Frustrating spins 3/2 on an offset stack of two triangles

All 6 sites have spin s = 3/2. H = Σ J Sᵢ·Sⱼ over 9 bonds:
J = 1 on 1–2, 2–3, 2–4, 3–5, 4–5, 5–6
J = x on 1–3, 3–4, 4–6
As x rises from 0, bound the first point x* at which the ground state's total spin changes.

Bounds are rounded outwards (lower ones down, upper ones up), and the intercepts and slopes of the states' lines are rounded up. Percentages come from the printed bounds.

Write H = A + xB. For x ≤ 0, Lieb–Mattis applies to the sublattices {1,3,4,6} and {2,5}, of spins 4×3/2 = 6 and 2×3/2 = 3, so S = 3. Let E be the lowest energy with S = 3, and F that of the other 9 sectors. Certified diagonalization (<0.1 s) gives, at x = 0:
S | multiplets | energy ≥ | slope ⟨B⟩ ≤
0 | 34 | −12.824 | 1.853
1 | 90 | −14.100 | 3.455
2 | 120 | −15.249 | 5.006
3 | 120 | −16.313 | 6.564
4 | 96 | −13.341 | 6.503
5 | 64 | −9.624 | 6.436
6 | 35 | −5.122 | 6.402
The 3 sectors left out have energy ≥ 0.206.

Split B into solvable pieces, with S(…) summing spins:
  0.5 S₃·S(1,4) ≥ −0.5×(3/2)×(3 + 1) = −3; likewise S₄·S(3,6)
  0.5 S₁·S₃ ≥ −0.5×(3/2)×(3/2 + 1) = −1.875; likewise S₄·S₆
Pairs in several pieces get their full J: 2×0.5 = 1 on 1–3, 3–4 (and pairs equivalent by symmetry). So B ≥ −2×3 − 2×1.875 = −9.75. By Weyl, F ≥ −15.249 − 9.75x while E's state at x = 0 gives E ≤ −16.312 + 6.564x, so x* ≥ 1.063/16.314 ≥ 0.0651.

E and F are concave, so they lie above their chords and below their states' lines ⟨A⟩ + x⟨B⟩. The spin holds while one of E's lines is under F's chords, and has changed once one of F's lines is under E's chords. A coarse scan first finds the spin changed at x = 0.5, so start there.
x = 0.5: E ≥ −13.07 with line −16.251 + 6.363x, and F ≥ −13.375 (S = 1) with line −12.903 − 0.941x.
  −16.251 + 6.363x minus F's chord is −1.002 at 0 and 0.3055 at 0.5, so x* ≥ 0.5×1.002/1.3075 ≥ 0.383.
  −12.903 − 0.941x minus E's chord is 3.41 at 0 and −0.3035 at 0.5, so x* ≤ 0.5×3.41/3.7135 ≤ 0.460.
x = 0.4: E ≥ −13.71 with line −16.281 + 6.429x, and F ≥ −13.601 (S = 2) with line −14.765 + 2.912x.
  [0, 0.4] is safe: at worst, at 0.4, −13.709 < −13.601.
  −16.281 + 6.429x minus F's chord is −0.1084 at 0.4 and 0.3085 at 0.5, so x* ≥ 0.4 + 0.1×0.1084/0.4169 ≥ 0.4260.
  −14.765 + 2.912x minus E's chord is 0.1098 at 0.4 and −0.239 at 0.5, so x* ≤ 0.4 + 0.1×0.1098/0.3488 ≤ 0.4315.
x = 0.435: E ≥ −13.485 with line −16.2725 + 6.4083x, and F ≥ −13.503 (S = 2) with line −14.6718 + 2.6874x.
  −16.2725 + 6.4083x minus F's chord is −0.10818 at 0.4 and 0.0181105 at 0.435, so x* ≥ 0.4 + 0.035×0.10818/0.1262905 ≥ 0.4299.
  −14.6718 + 2.6874x minus E's chord is 0.11316 at 0.4 and −0.017781 at 0.435, so x* ≤ 0.4 + 0.035×0.11316/0.130941 ≤ 0.4303.

So 0.4299 ≤ x* ≤ 0.4303. The width is 0.093% of the lower end, and Weyl's bound reached 15% of that end. To first order in x, S = 2 would cross at (−15.249 + 16.313)/(6.564 − 5.006) ≈ 0.683. Classical spins start to cant near 0.423. Further diagonalization finds a ground state with S = 2 at x = 0.432; S = 1 at x = 0.5; S = 0 at x = 1, 1.5, 2, 3, 5 and 10.